Raising a lower bound with cutting planes, one fixed square at a time: 6 electrons in 5 orbitals of the cation CN=C=[OH+]

The cation C₂H₄NO⁺ (SMILES CN=C=[OH+], with its heavy atoms numbered from the left). Bond lengths in Å: C3–O 1.22; O–H8 0.98. We keep 6 electrons in 5 delocalized RHF/6-31G* orbitals, named by their main parts, and freeze the other 24. Filled in the mean field: 1 = σ(C3–O) + σ(O–H8), 2 = σ(C3–O) − σ(O–H8), 3 = p(O). Empty: 4 = σ*(O–H8) − σ*(C3–O), 5 = σ*(O–H8) + σ*(C3–O).

Let a_p and b_p remove an up and a down electron from orbital p, and E_pq = a_p†a_q + b_p†b_q. Then H = Σ h_pq E_pq + ½ Σ (pq|rs) (E_pq E_rs − δ_qr E_ps) is defined by these rounded integrals, with h_pq = h_qp and (pq|rs) = (qp|rs) = (rs|pq). Any others are set to zero. That can drop small repulsion integrals. With that and the rounding, this H is only a model of the active space. Energies are in millihartree.
h11 = −4984, h22 = −4295, h33 = −4092, h44 = −2909, h55 = −3154, h14 = −517, h15 = 382, h24 = 407, h25 = 464, h45 = 97
(11|11) = 838, (11|22) = 671, (11|33) = 682, (11|44) = 554, (11|55) = 710, (22|22) = 714, (22|33) = 628, (22|44) = 593, (22|55) = 628, (33|33) = 731, (33|44) = 510, (33|55) = 626, (44|44) = 599, (44|55) = 499, (55|55) = 716
(12|12) = 132, (13|13) = 96, (14|14) = 82, (15|15) = 99, (23|23) = 33, (24|24) = 104, (25|25) = 108, (34|34) = 28, (35|35) = 26, (45|45) = 72
(11|12) = 42, (11|14) = 124, (11|15) = −78, (11|24) = −98, (11|25) = −65, (11|45) = −66, (22|12) = −50, (22|14) = 82, (22|15) = −66, (22|24) = −56, (22|25) = −92, (22|45) = 30, (33|14) = 119, (33|15) = −90, (33|24) = −98, (33|25) = −117, (33|45) = −21, (44|12) = −85, (44|14) = 53, (44|15) = −64, (44|24) = 23, (44|25) = −32, (44|45) = 62, (55|12) = 74, (55|14) = 71, (55|15) = −47, (55|24) = −93, (55|25) = −77, (55|45) = −55
(12|14) = −25, (12|15) = 15, (12|24) = −28, (12|25) = 11, (12|45) = −69, (13|23) = −7, (13|34) = 35, (13|35) = −19, (14|15) = −53, (14|24) = −55, (14|25) = −59, (14|45) = −13, (15|24) = −7, (15|25) = 67, (15|45) = −17, (23|34) = −15, (23|35) = −9, (24|25) = 46, (24|45) = 47, (25|45) = −16, (34|35) = −10

E₀ is the lowest energy of this finite-basis H for 6 electrons with total spin 0. ⟨H⟩ is linear in the moments γ_pq = ⟨E_pq⟩ and Γ(pq|rs) = ⟨E_pq E_rs⟩ − δ_qr γ_ps, the spin-free one- and two-electron reduced density matrices (RDMs). As H is real, we can take the state to be real, with γ_pq = γ_qp and Γ(pq|rs) = Γ(rs|pq) = Γ(qp|sr). Minimizing ⟨H⟩ over all values of the moments that meet a chosen set of necessary conditions is a semidefinite program, and gives a lower bound (the variational 2-RDM method, or bootstrap).

Our operators are the excitations E_pq, the triplet excitations M_pq = √6 b_p†a_q, the singlet pairs S_pq = b_q a_p + b_p a_q, the triplet pairs T_pq = √6 a_q a_p, the hole pairs S† and T†, and c_p = √2 a_p and c†. The square roots only clear fractions. Averaging a state over all directions of its spin leaves γ and Γ unchanged, so we always do so, for trial states too. Then γ and Γ determine the averages of our operators' products, through ⟨a_p†a_q⟩ = γ_pq/2, ⟨a_p†b_r†b_s a_q⟩ = [2Γ(pq|rs) + Γ(ps|rq)]/6 and ⟨a_p†a_r†a_s a_q⟩ = [Γ(pq|rs) − Γ(ps|rq)]/6, and the same with a and b exchanged.

The N-representability conditions that we impose are:
- Sum rules, two for the number of electrons and one for the total spin: Σ γ_pp = 6, Σ_r Γ(pq|rr) = 5γ_pq and Σ_r Γ(pr|rq) = −γ_pq.
- The square O†O has ⟨O†O⟩ ≥ 0 for every real combination O of the operators in a chosen basis, so that their moment matrix ⟨A†B⟩ is positive semidefinite. It has a block for each type of operator, and the constant 1 counts as type E. Complete blocks give the P (S, T), Q (S†, T†) and G (E, M) conditions.

For a cubic operator O, the three-body terms cancel in the anticommutator {O†, O} = O†O + OO†, which we take as its square. So ⟨{O†, O}⟩ ≥ 0 is one more condition on the same moments (Erdahl). Cubic operators in the basis get blocks of their own, with entries ⟨{A†, B}⟩. The blocks Ec and Ma hold the products E_pq c_r (spin 1/2) and M_pq a_r (spin 3/2), and if complete they give the T2 condition. Sc and Ta hold S_pq c_r (spin 1/2) and T_pq a_r (spin 3/2), and give T1. Not all are independent, as S_pq c_r + S_qr c_p + S_rp c_q = 0.

This H is small enough to diagonalize, so we do that first. To make a trial state, we take the main kets of the exact lowest state, and optimize and round their amplitudes. This trial state, which we don't normalize, gives an upper bound. In its kets, pq creates the singlet pair a_p†b_q† + a_q†b_p†, and pp creates a_p†b_p†.
ψ = 1000|11 22 33⟩ − 56|11 33 44⟩ − 43|11 33 55⟩ − 29|22 33 55⟩ − 27|22 33 44⟩ − 24|12 33 44⟩ + 24|12 33 55⟩ − 21|11 33 45⟩ + 17|22 33 45⟩ − 16|11 22 44⟩ + 15|14 25 33⟩ − 11|11 22 55⟩ + 8|11 24 33⟩ + 7|11 22 45⟩ − 7|12 33 45⟩ + 6|33 44 55⟩ − 5|14 22 33⟩ + 2|15 33 44⟩ + |11 25 44⟩ + |25 33 44⟩
Its energy is U ≈ −17087.298, and its correlation energy, counted from its first ket, is 30. The orbitals hold 1.99, 1.98, 2.00, 0.01 and 0.01 electrons, each rounded separately. By the gap we mean U minus the lower bound, and by a gain or loss a rise or fall of the lower bound. We also use E₀ to judge our progress and decide when to stop.

We start with every linear and quadratic operator in the basis. The bound is then −17088.030.

Instead of enlarging the basis, we now add cutting planes: single conditions ⟨{O†, O}⟩ ≥ 0, in which O has up to 5 terms with fixed coefficients. The most violated cut on a few operators is the lowest eigenvector of their moment matrix at the minimizer. We also try 1 − θ times that matrix plus θ times the trial state's, which favours an O that nearly annihilates ψ. The eigenvectors are scaled and rounded to integers.

If the square averages to −v at the minimizer and to s in ψ, then moving the minimizer a fraction v/(v + s) of the way to ψ satisfies the cut. So its gain has the ceiling gap × v/(v + s). At each step we search the cubic operators for small sets that give a violated cut, and shortlist up to ten by cheap estimates that use ψ. We make their cuts for θ = 0, 0.5, 0.8 and 0.95, and discard any that the minimizer satisfies. We try the rest by solving again, and keep the best. Those that we show or work through are picked afterwards: the winner, and a random sample that favours cuts from the same set. Choices are made before rounding, and ties or very near ties are broken arbitrarily. Gains, losses and computed bounds follow from the rounded gaps, so a very small gain or loss shows as zero. Moments, matrix entries, weights and other diagnostics are each rounded from unrounded values, so they can disagree in the last digits, or show as zero when small. Numbers are computed in floating point unless they are called proved. Proved bounds are rounded outwards, and the windows between them come from the printed numbers, as do percentages. By the minimizer we mean the optimal moments, taken near their analytic centre if they aren't unique.

The dual solution is a certificate: it writes ⟨H⟩ as the bound plus nonnegative terms, such as weighted squares. A term's slack is its value in ψ, so the slacks add up to the gap and show where the bound, or ψ, falls short. In a tight certificate, an operator's square can therefore have a large weight only if the operator nearly annihilates ψ. A certificate's split into squares isn't unique, so squares that we quote in different places can come from different splits.

Step 1. The gap is 0.732. We try 19 cuts, and show 4.
Terms with most slack, taking at most one from each block: the square of E12 − 0.78 E45 − 0.43 E44 + 0.3 + … with weight 211 has 0.27; the square of M55 + 0.71 M12 + 0.68 M11 − 0.54 M54 + … with weight 38 has 0.09.
The minimizer has Γ(44|55) = 0.0059 (0.0032 in ψ) and Γ(44|44) = 0.0110 (0.0105 in ψ). For A = M42a4 and B = M41a5,
⟨{A†, A}⟩ = 3γ44 − Γ(22|44) − 2Γ(24|42) − 3Γ(44|44) = 0.0089
⟨{A†, B}⟩ = Γ(12|54) − Γ(14|52) = 0.01481, ⟨{B†, B}⟩ = 3γ44 − 2Γ(11|44) + Γ(11|55) − Γ(14|41) − Γ(15|51) − 2Γ(44|55) − Γ(45|54) = 0.02243
In ψ, these entries are 0.0105; 0.01453, 0.0228.
θ | O | ⟨{O†, O}⟩ | in ψ | ceiling | gain
0 | 3A − 2B | −0.0079 | 0.011 | 0.31 | 0.022
0 | 3 M41a5 + 3 M42a5 − 3 M44a5 + 2 M51a5 + M21a4 | −0.064 | 0.037 | 0.46 | 0.023
0 | 5 M51a5 − 3 M52a4 | −0.028 | 0.037 | 0.32 | 0.028
0.8 | 2 S25c1 + S22c4 | −0.0056 | 0.0069 | 0.33 | 0.021
We keep the square of 5 M51a5 − 3 M52a4. Since M52a4 takes an electron from the nearly empty orbital 4, and its adjoint takes an electron from the nearly empty orbital 5, both nearly annihilate ψ, and its square averages to only 0.024 there.

Step 2. The gap is 0.704. We try 18 cuts, and show 7.
Slack in each block or other part of the certificate, leaving out any that rounds to zero: E 0.36, M 0.10, S 0.04, S† 0.05, T† 0.08, cuts 0.07.
The minimizer has Γ(44|55) = 0.0052 (0.0032 in ψ). For A = M41a5, B = M42a5, C = M51a4 and D = M51a5,
⟨{A†, A}⟩ = 3γ44 − 2Γ(11|44) + Γ(11|55) − Γ(14|41) − Γ(15|51) − 2Γ(44|55) − Γ(45|54) = 0.0223
⟨{A†, B}⟩ = −2Γ(12|44) + Γ(12|55) − Γ(14|42) − Γ(15|52) = −0.02216, ⟨{B†, B}⟩ = 3γ44 − 2Γ(22|44) + Γ(22|55) − Γ(24|42) − Γ(25|52) − 2Γ(44|55) − Γ(45|54) = 0.0280
⟨{A†, C}⟩ = −3Γ(45|45) = −0.0144, ⟨{B†, C}⟩ = 0, ⟨{C†, C}⟩ = 3γ55 + Γ(11|44) − 2Γ(11|55) − Γ(14|41) − Γ(15|51) − 2Γ(44|55) − Γ(45|54) = 0.0296
⟨{A†, D}⟩ = 3γ45 − 2Γ(11|45) − Γ(14|51) − 3Γ(45|55) = −0.0033, ⟨{B†, D}⟩ = −2Γ(12|45) − Γ(15|42) = −0.0042, ⟨{C†, D}⟩ = Γ(11|45) − Γ(14|51) − 3Γ(45|55) = 0.0160, ⟨{D†, D}⟩ = 3γ55 − Γ(11|55) − 2Γ(15|51) − 3Γ(55|55) = 0.0092
In ψ, these entries are 0.02283; −0.02206, 0.0311; −0.01313, 0, 0.0323; −0.00136, −0.0057, 0.0155, 0.0104.
θ | O | ⟨{O†, O}⟩ | in ψ | ceiling | gain
0 | 4A + 3B + 3C − 2D | −0.054 | 0.037 | 0.42 | 0.033
0.5 | 6A + 5C + 4B − 4D | −0.14 | 0.074 | 0.46 | 0.038
0.8 | 5A + 4C − 4D + 3B | −0.090 | 0.042 | 0.48 | 0.039
0.8 | 8 M22a5 + 5 M42a5 − 4 M12a5 + 4 M41a5 + 2 M52a4 | −0.24 | 0.062 | 0.56 | 0.029
0.5 | 2 M41a5 + 2 M42a5 − M44a5 + M52a4 | −0.015 | 0.010 | 0.42 | 0.020
0.5 | 4 S45c2 + 2 S55c2 + S12c5 + S22c5 | −0.043 | 0.013 | 0.54 | 0.015
0.5 | 2 S45c2 + S55c2 | −0.0069 | 0.0032 | 0.48 | 0.009
We keep the square of 5 M41a5 + 4 M51a4 − 4 M51a5 + 3 M42a5. Since M42a5 takes an electron from the nearly empty orbital 5, and its adjoint takes an electron from the nearly empty orbital 4, both nearly annihilate ψ, and its square averages to only 0.031 there.

Step 3. The gap is 0.665. We try 20 cuts, and show 7.
The minimizer has Γ(22|24) = 0.0175 (0.0155 in ψ; coefficient −112 in ⟨H⟩, counting every term with this moment) and Γ(55|55) = 0.0089 (0.0079 in ψ). For A = M21a2, B = M52a5 and C = M21a4,
⟨{A†, A}⟩ = 3γ22 − Γ(11|22) − 2Γ(12|21) − 3Γ(22|22) = 0.0013
⟨{A†, B}⟩ = Γ(12|55) + 2Γ(15|52) = 0.0039, ⟨{B†, B}⟩ = 3γ55 − Γ(22|55) − 2Γ(25|52) − 3Γ(55|55) = 0.0050
⟨{A†, C}⟩ = Γ(11|24) − Γ(12|41) − 3Γ(22|24) = −0.0032, ⟨{B†, C}⟩ = 0, ⟨{C†, C}⟩ = 3γ22 − 2Γ(11|22) + Γ(11|44) − Γ(12|21) − Γ(14|41) − 2Γ(22|44) − Γ(24|42) = 0.03
In ψ, these entries are 0.003058; 0.00339, 0.00522; −0.00273, 0, 0.0279.
θ | O | ⟨{O†, O}⟩ | in ψ | ceiling | gain
0 | 7A − 4B + C | −0.090 | 0.033 | 0.49 | 0.016
0.5 | 7A − 5B + C | −0.10 | 0.033 | 0.50 | 0.017
0.95 | 8A − 6B + C | −0.13 | 0.042 | 0.50 | 0.017
0.5 | 5 M21a2 − 3 M41a4 + 3 M42a4 + 2 M21a4 − 2 M22a4 | −0.12 | 0.008 | 0.62 | 0.026
0.95 | 3 M21a2 − 2 M52a5 | −0.015 | 0.0077 | 0.44 | 0.011
0 | 4 S24c5 − 2 S25c4 − 2 S45c1 − S22c4 − S22c5 | −0.053 | 0.012 | 0.54 | 0.022
0 | 8 S24c5 − 2 S22c5 − 2 S44c2 − S22c4 | −0.12 | 0.028 | 0.54 | 0.021
We keep the square of 5 M21a2 − 3 M41a4 + 3 M42a4 + 2 M21a4 − 2 M22a4.

Step 4. The gap is 0.639. We try 18 cuts, and show 7.
The minimizer has Γ(55|55) = 0.0088 (0.0079 in ψ) and Γ(14|52) = −0.0074 (−0.0069 in ψ; coefficient −118 in ⟨H⟩). For A = M21a5, B = M22a4, C = M54a5 and D = M52a5,
⟨{A†, A}⟩ = 3γ22 − 2Γ(11|22) + Γ(11|55) − Γ(12|21) − Γ(15|51) − 2Γ(22|55) − Γ(25|52) = 0.02146
⟨{A†, B}⟩ = Γ(12|54) − Γ(14|52) = 0.01474, ⟨{B†, B}⟩ = 3γ22 − 3Γ(22|22) − Γ(22|44) − 2Γ(24|42) = 0.0104
⟨{A†, C}⟩ = −Γ(12|54) − 2Γ(14|52) = 0.00732, ⟨{B†, C}⟩ = Γ(22|55) + 2Γ(25|52) = 0.00305, ⟨{C†, C}⟩ = 3γ55 − Γ(44|55) − 2Γ(45|54) − 3Γ(55|55) = 0.00235
⟨{A†, D}⟩ = −3Γ(12|52) = 0.0015, ⟨{B†, D}⟩ = −Γ(24|55) − 2Γ(25|54) = −0.00093, ⟨{C†, D}⟩ = −Γ(24|55) − 2Γ(25|54) = −0.0009, ⟨{D†, D}⟩ = 3γ55 − Γ(22|55) − 2Γ(25|52) − 3Γ(55|55) = 0.005
In ψ, these entries are 0.01975; 0.01453, 0.01257; 0.00622, 0.003923, 0.0027; 0.00094, 0.00012, 0.00012, 0.0052.
θ | O | ⟨{O†, O}⟩ | in ψ | ceiling | gain
0 | 2A − 2B − 2C − D | −0.024 | 0.0079 | 0.48 | 0.089
0.5 | 6C − 5A + 4B + 2D | −0.14 | 0.033 | 0.52 | 0.088
0.8 | 5C − 4A + 3B + D | −0.081 | 0.016 | 0.53 | 0.073
0.95 | 6 M52a5 − 3 M42a5 − M42a4 | −0.046 | 0.012 | 0.51 | 0.014
0 | 7 S25c4 − 7 S45c2 + 6 S55c1 − 2 S25c1 − 2 S44c2 | −0.23 | 0.18 | 0.36 | 0.033
0 | 4 S25c4 − 3 S45c2 + 3 S55c1 − S44c2 | −0.045 | 0.046 | 0.32 | 0.022
0.95 | 3 S45c2 + S25c4 + S55c2 | −0.0042 | 0.0044 | 0.31 | 0.003
We keep the square of 2 M21a5 − 2 M22a4 − 2 M54a5 − M52a5.

Step 5. The gap is 0.550. We try 15 cuts, and show 6.
The minimizer has Γ(55|55) = 0.0087 (0.0079 in ψ) and Γ(44|55) = 0.0045 (0.0032 in ψ). For A = M51a5, B = M52a4 and C = M42a5,
⟨{A†, A}⟩ = 3γ55 − Γ(11|55) − 2Γ(15|51) − 3Γ(55|55) = 0.00941
⟨{A†, B}⟩ = Γ(12|54) − Γ(14|52) = 0.01508, ⟨{B†, B}⟩ = 3γ55 + Γ(22|44) − 2Γ(22|55) − Γ(24|42) − Γ(25|52) − 2Γ(44|55) − Γ(45|54) = 0.02413
⟨{A†, C}⟩ = −2Γ(12|45) − Γ(15|42) = −0.0046, ⟨{B†, C}⟩ = −3Γ(45|45) = −0.0140, ⟨{C†, C}⟩ = 3γ44 − 2Γ(22|44) + Γ(22|55) − Γ(24|42) − Γ(25|52) − 2Γ(44|55) − Γ(45|54) = 0.030
In ψ, these entries are 0.01036; 0.01453, 0.02377; −0.00568, −0.0131, 0.031.
θ | O | ⟨{O†, O}⟩ | in ψ | ceiling | gain
0 | 6A − 4B − C | −0.026 | 0.050 | 0.188 | 0.015
0.5 | 7A − 5B − C | −0.037 | 0.064 | 0.201 | 0.015
0.8 | 8 M41a4 + 3 M51a5 + 2 M42a5 + 2 M52a4 − M22a4 | −0.027 | 0.027 | 0.275 | 0.003
0 | 7 M42a4 − 5 M41a5 − M51a4 | −0.053 | 0.049 | 0.286 | 0.032
0 | 5 M41a5 + 5 M52a5 − 4 M42a4 + 2 M51a4 | −0.10 | 0.050 | 0.37 | 0.071
0.95 | 4 M52a5 + 2 M41a5 + M51a4 | −0.019 | 0.0067 | 0.41 | 0.020
We keep the square of 5 M41a5 + 5 M52a5 − 4 M42a4 + 2 M51a4.

Step 6. The gap is 0.479. We try 18 cuts, and show 5.
Terms with most slack: the square of E24 + 0.84 E25 − 0.79 E12 − 1.23 + … with weight 110 has 0.09; the square of M21a5 − M22a4 − M54a5 − 0.5 M52a5 with weight 36 has 0.07.
The minimizer has Γ(14|52) = −0.0073 (−0.0069 in ψ; coefficient −118 in ⟨H⟩) and Γ(55|55) = 0.0084 (0.0079 in ψ). For A = M21a5, B = M22a4 and C = M54a5,
⟨{A†, A}⟩ = 3γ22 − 2Γ(11|22) + Γ(11|55) − Γ(12|21) − Γ(15|51) − 2Γ(22|55) − Γ(25|52) = 0.02053
⟨{A†, B}⟩ = Γ(12|54) − Γ(14|52) = 0.01484, ⟨{B†, B}⟩ = 3γ22 − 3Γ(22|22) − Γ(22|44) − 2Γ(24|42) = 0.0115
⟨{A†, C}⟩ = −Γ(12|54) − 2Γ(14|52) = 0.00712, ⟨{B†, C}⟩ = Γ(22|55) + 2Γ(25|52) = 0.00376, ⟨{C†, C}⟩ = 3γ55 − Γ(44|55) − 2Γ(45|54) − 3Γ(55|55) = 0.00326
In ψ, these entries are 0.01975; 0.01453, 0.0126; 0.00622, 0.00392, 0.00270.
θ | O | ⟨{O†, O}⟩ | in ψ | ceiling | gain
0 | A − B − C | −0.0011 | 0.0014 | 0.211 | 0.007
0.5 | 7C − 6A + 5B | −0.039 | 0.038 | 0.243 | 0.006
0.8 | 5C − 4A + 3B | −0.015 | 0.017 | 0.225 | 0.004
0.8 | 6 M22a4 − 4 M21a5 + 3 M12a4 + 3 M12a5 − 3 M22a5 | −0.081 | 0.0058 | 0.45 | 0.017
0.8 | 7 M52a5 − 4 M42a5 − 2 M42a4 | −0.050 | 0.020 | 0.34 | 0.006
We keep the square of 6 M22a4 − 4 M21a5 + 3 M12a4 + 3 M12a5 − 3 M22a5.

Step 7. The gap is 0.462. We try 13 cuts, and show 7.
Slack by part: E 0.137, M 0.019, S 0.023, S† 0.042, T† 0.060, cuts 0.181.
The minimizer has Γ(44|55) = 0.0046 (0.0032 in ψ). For A = M52a4, B = M42a5, C = M51a5 and D = M41a5,
⟨{A†, A}⟩ = 3γ55 + Γ(22|44) − 2Γ(22|55) − Γ(24|42) − Γ(25|52) − 2Γ(44|55) − Γ(45|54) = 0.0232
⟨{A†, B}⟩ = −3Γ(45|45) = −0.01353, ⟨{B†, B}⟩ = 3γ44 − 2Γ(22|44) + Γ(22|55) − Γ(24|42) − Γ(25|52) − 2Γ(44|55) − Γ(45|54) = 0.02956
⟨{A†, C}⟩ = Γ(12|54) − Γ(14|52) = 0.01499, ⟨{B†, C}⟩ = −2Γ(12|45) − Γ(15|42) = −0.00492, ⟨{C†, C}⟩ = 3γ55 − Γ(11|55) − 2Γ(15|51) − 3Γ(55|55) = 0.0103
⟨{A†, D}⟩ = 0, ⟨{B†, D}⟩ = −2Γ(12|44) + Γ(12|55) − Γ(14|42) − Γ(15|52) = −0.02195, ⟨{C†, D}⟩ = 3γ45 − 2Γ(11|45) − Γ(14|51) − 3Γ(45|55) = −0.00231, ⟨{D†, D}⟩ = 3γ44 − 2Γ(11|44) + Γ(11|55) − Γ(14|41) − Γ(15|51) − 2Γ(44|55) − Γ(45|54) = 0.0225
In ψ, these entries are 0.02377; −0.01313, 0.03113; 0.01453, −0.00568, 0.01036; 0, −0.02206, −0.00136, 0.02283.
θ | O | ⟨{O†, O}⟩ | in ψ | ceiling | gain
0 | 6A + 5B − 5C + 4D | −0.059 | 0.055 | 0.239 | 0.028
0.5 | 7C − 7A − 5B − 4D | −0.080 | 0.064 | 0.257 | 0.033
0.8 | 10C − 10A − 7B − 6D | −0.16 | 0.12 | 0.264 | 0.034
0.8 | 5 M42a4 + 4 M51a5 − 3 M41a5 − 3 M52a4 − M22a5 | −0.032 | 0.022 | 0.274 | 0.032
0.95 | 2 M32a3 + M31a3 | −0.0017 | 0 | 0.46 | 0.009
0.8 | 5 M42a4 + 4 M51a5 − 3 M41a5 − 3 M52a4 | −0.022 | 0.021 | 0.236 | 0.014
0 | 31 S55c3 − 23 S45c3 − 16 S44c3 + 3 S12c3 + S11c3 | −2.0 | 0.50 | 0.37 | 0.009
We keep the square of 10 M51a5 − 10 M52a4 − 7 M42a5 − 6 M41a5.

Step 8. The gap is 0.428. We try 16 cuts, and show 5.
The minimizer has Γ(35|53) = −0.0110 (−0.0106 in ψ; coefficient 26 in ⟨H⟩). For A = E35c3 and B = E33c5,
⟨{A†, A}⟩ = 2γ33 − Γ(33|33) + Γ(33|55) + 2Γ(35|53) = 1.998575
⟨{A†, B}⟩ = −γ33 − Γ(33|33) = −3.99738, ⟨{B†, B}⟩ = 2γ33 + 2Γ(33|33) = 7.99476
In ψ, these entries are 1.999058; −3.9981156, 7.99623.
θ | O | ⟨{O†, O}⟩ | in ψ | ceiling | gain
0 | 2A + B | −0.00046 | 0 | 0.43 | 0.001
0 | 6 M41a4 − 4 M44a5 + 3 M42a5 + 3 M52a4 − 2 M21a2 | −0.020 | 0.039 | 0.145 | 0.001
0 | 5 M42a4 + 4 M51a5 − 3 M41a5 − 3 M52a4 − M22a5 | −0.025 | 0.022 | 0.228 | 0.015
0 | 7 M42a4 + 5 M51a5 − 4 M41a5 − 4 M52a4 | −0.022 | 0.040 | 0.152 | 0.002
0.8 | 10 S45c2 − 6 S45c1 + 5 S44c2 − 4 S55c1 + S22c5 | −0.032 | 0.050 | 0.167 | 0.002
We keep the square of 5 M42a4 + 4 M51a5 − 3 M41a5 − 3 M52a4 − M22a5.

Step 9. The gap is 0.413. We try 16 cuts, and show 5.
The minimizer has γ25 = −0.008 (−0.001 in ψ; coefficient 928 in ⟨H⟩) and Γ(55|55) = 0.0084 (0.0079 in ψ). For A = M52a5, B = M41a5, C = M51a4 and D = M22a5,
⟨{A†, A}⟩ = 3γ55 − Γ(22|55) − 2Γ(25|52) − 3Γ(55|55) = 0.00558
⟨{A†, B}⟩ = −2Γ(12|54) − Γ(14|52) = −0.00882, ⟨{B†, B}⟩ = 3γ44 − 2Γ(11|44) + Γ(11|55) − Γ(14|41) − Γ(15|51) − 2Γ(44|55) − Γ(45|54) = 0.02248
⟨{A†, C}⟩ = Γ(12|45) − Γ(15|42) = −0.00277, ⟨{B†, C}⟩ = −3Γ(45|45) = −0.01315, ⟨{C†, C}⟩ = 3γ55 + Γ(11|44) − 2Γ(11|55) − Γ(14|41) − Γ(15|51) − 2Γ(44|55) − Γ(45|54) = 0.0315
⟨{A†, D}⟩ = 3γ25 − 3Γ(22|25) − 3Γ(25|55) = −0.00155, ⟨{B†, D}⟩ = −2Γ(12|24) − Γ(14|22) = 0.00106, ⟨{C†, D}⟩ = 0, ⟨{D†, D}⟩ = 3γ22 − 3Γ(22|22) − Γ(22|55) − 2Γ(25|52) = 0.008
In ψ, these entries are 0.00522; −0.00831, 0.02283; −0.00188, −0.0131, 0.0323; −0.0013, 0.0011, 0, 0.008.
θ | O | ⟨{O†, O}⟩ | in ψ | ceiling | gain
0 | 9A + 5B + 3C + D | −0.050 | 0.037 | 0.237 | 0.017
0.5 | 11A + 6B + 3C + D | −0.066 | 0.044 | 0.248 | 0.013
0.95 | 10 M51a5 − 10 M52a4 − 7 M42a5 − 6 M41a5 − M22a5 | −0.038 | 0.11 | 0.106 | 0.010
0 | 7 M52a5 + 4 M41a5 + 3 M54a5 + 2 M22a5 + 2 M51a4 | −0.042 | 0.023 | 0.267 | 0.012
0.5 | 7 M52a5 + 4 M41a5 + 2 M51a4 | −0.023 | 0.022 | 0.211 | 0.011
We keep the square of 9 M52a5 + 5 M41a5 + 3 M51a4 + M22a5.

Step 10. The gap is 0.396. We try 25 cuts, and show 3.
For A = E31c3 and B = E33c1,
⟨{A†, A}⟩ = 2γ33 + Γ(11|33) + 2Γ(13|31) − Γ(33|33) = 1.99856
⟨{A†, B}⟩ = −γ33 − Γ(33|33) = −3.997474, ⟨{B†, B}⟩ = 2γ33 + 2Γ(33|33) = 7.99495
In ψ, these entries are 1.999058; −3.9981156, 7.99623.
θ | O | ⟨{O†, O}⟩ | in ψ | ceiling | gain
0 | 2A + B | −0.00071 | 0 | 0.40 | 0.007
0.95 | 9 M52a5 − 4 M42a5 + 4 M44a5 − M21a4 | −0.049 | 0.025 | 0.262 | 0.003
0 | 7 M42a4 + 5 M21a5 − 5 M22a4 − 5 M54a5 − 4 M41a5 | −0.081 | 0.067 | 0.217 | 0.017
We keep the square of 7 M42a4 + 5 M21a5 − 5 M22a4 − 5 M54a5 − 4 M41a5.

Step 11. The gap is 0.379. We try 16 cuts, and show 5.
For A = E31c3 and B = E33c1,
⟨{A†, A}⟩ = 2γ33 + Γ(11|33) + 2Γ(13|31) − Γ(33|33) = 1.99852
⟨{A†, B}⟩ = −γ33 − Γ(33|33) = −3.99746, ⟨{B†, B}⟩ = 2γ33 + 2Γ(33|33) = 7.99493
In ψ, these entries are 1.999058; −3.9981156, 7.99623.
θ | O | ⟨{O†, O}⟩ | in ψ | ceiling | gain
0 | 2A + B | −0.00083 | 0 | 0.38 | 0.006
0.5 | 10 M42a4 − 6 M41a5 + 5 M51a5 − 4 M52a4 + 2 M11a4 | −0.027 | 0.074 | 0.101 | 0.004
0.95 | 10 M52a5 + 8 M44a5 − 5 M42a5 + 4 M12a4 + 2 M12a5 | −0.11 | 0.034 | 0.290 | 0.003
0.8 | 6 M52a5 − 4 M42a5 + 4 M44a5 − 2 M42a4 − M21a4 | −0.038 | 0.014 | 0.277 | 0.002
0.5 | 5 M52a5 − 4 M42a5 − 3 M42a4 + 2 M44a5 | −0.021 | 0.019 | 0.199 | 0.001
We keep the square of 2 E31c3 + E33c1. To see why E31c3 and E33c1 go together, note that E31c3|11 22 33⟩ = −0.5 E33c1|11 22 33⟩. So this ket of ψ is annihilated by E31c3 + 0.5 E33c1. Its square averages to 0 in ψ, against 2.0 for E31c3 alone.

Steps 12 to 18, showing only what we keep:
step | gap | θ | O | ⟨{O†, O}⟩ | in ψ | ceiling | gain
12 | 0.373 | 0.5 | 9 M41a4 + 8 M42a5 + 7 M52a4 + 5 M41a5 − 4 M44a5 | −0.13 | 0.075 | 0.237 | 0.014
13 | 0.359 | 0 | 9 M11a4 − 6 M12a4 + 5 M11a5 + 3 M21a4 | −0.049 | 0.011 | 0.293 | 0.011
14 | 0.348 | 0 | 6 M21a2 + 5 M44a5 + 3 M41a5 + 2 M51a4 − M21a4 | −0.050 | 0.024 | 0.235 | 0.007
15 | 0.341 | 0 | 10 M54a5 + 2 M12a5 − 2 M21a5 − M52a4 | −0.049 | 0.011 | 0.278 | 0.007
16 | 0.334 | 0.8 | 9 M54a5 − 4 M44a5 + 3 M12a5 + 2 M51a5 − 2 M52a4 | −0.025 | 0.023 | 0.174 | 0.003
17 | 0.331 | 0.5 | 8 M31a5 − 8 M32a4 + 5 M31a4 + 4 M13a5 + 3 M13a4 | −0.034 | 0.053 | 0.129 | 0.005
18 | 0.326 | 0.5 | 17 M22a4 + 10 M12a4 − 9 M21a5 + 6 M12a5 − 2 M52a4 | −0.066 | 0.062 | 0.168 | 0.005

With 18 cuts, the bound is −17087.619 and the gap is 0.321. We stop here to keep the program small. These are the cuts' weights in the final certificate, and what each is now worth:
step | gain when added | weight now | loss if removed now
1 | 0.028 | 0 | 0.000
2 | 0.039 | 0 | 0.000
3 | 0.026 | 0.45 | 0.008
4 | 0.089 | 0.63 | 0.001
5 | 0.071 | 0 | 0.000
6 | 0.017 | 0.42 | 0.002
7 | 0.034 | 0.001 | 0.000
8 | 0.015 | 1.7 | 0.035
9 | 0.017 | 1.0 | 0.031
10 | 0.017 | 0.26 | 0.008
11 | 0.006 | 11 | 0.008
12 | 0.014 | 0.28 | 0.020
13 | 0.011 | 0.21 | 0.003
14 | 0.007 | 0.27 | 0.006
15 | 0.007 | 0.46 | 0.008
16 | 0.003 | 0.071 | 0.001
17 | 0.005 | 0.32 | 0.007
18 | 0.005 | 0.14 | 0.005
Putting the cuts' terms into the basis instead (26 more operators), so that the solver can choose the coefficients, leaves a gap of 0.154.

For comparison, we can always take the most violated cut that we find, with θ = 0. To offset the factors √6, we divide the violations in blocks Ma and Ta by 1.5 before comparing them. That gives these cuts and gaps: 4 S22c5 − 3 S15c2 + 3 S22c4 − 3 S24c5 + 2 S14c2 → 0.719; 22 S44c3 + 14 S45c3 − 13 S55c3 − 2 S12c3 + S22c3 → 0.696; 6 S45c2 − 3 S24c5 + 3 S55c2 + S22c5 → 0.684; 5 S24c5 − 5 S25c4 − 2 S55c1 − S44c2 → 0.671; 40 S45c3 − 37 S55c3 + 15 S44c3 − 4 S12c3 − 2 S11c3 → 0.668; 5 S45c2 − 5 S55c1 − 4 S25c4 + 3 S24c1 + 2 S44c1 → 0.627; 4 M54a5 + 3 M51a5 − 2 M44a5 − 2 M52a4 + M12a5 → 0.599; 6 S45c2 + 5 S15c2 + 3 S14c2 + 3 S55c2 → 0.589; 2 M54a5 + M11a5 + M12a5 − M21a5 + M22a4 → 0.563; 40 S45c3 − 38 S55c3 + 16 S44c3 − 4 S12c3 − S11c3 → 0.559. After as many cuts, the search above had 0.379.

Completing every cubic block would leave a gap of 0.023.

The sum-of-squares certificate for the conditions that we chose, rounded to rational numbers and verified in exact arithmetic, proves E₀ ≥ −17087.620.

With the trial state, we have proved −17087.620 ≤ E₀ ≤ −17087.297, a window of 0.323, or 1.1% of ψ's correlation energy. Our earlier diagonalization gave E₀ ≈ −17087.321, so the lower bound is off by 0.299 and the upper by 0.024.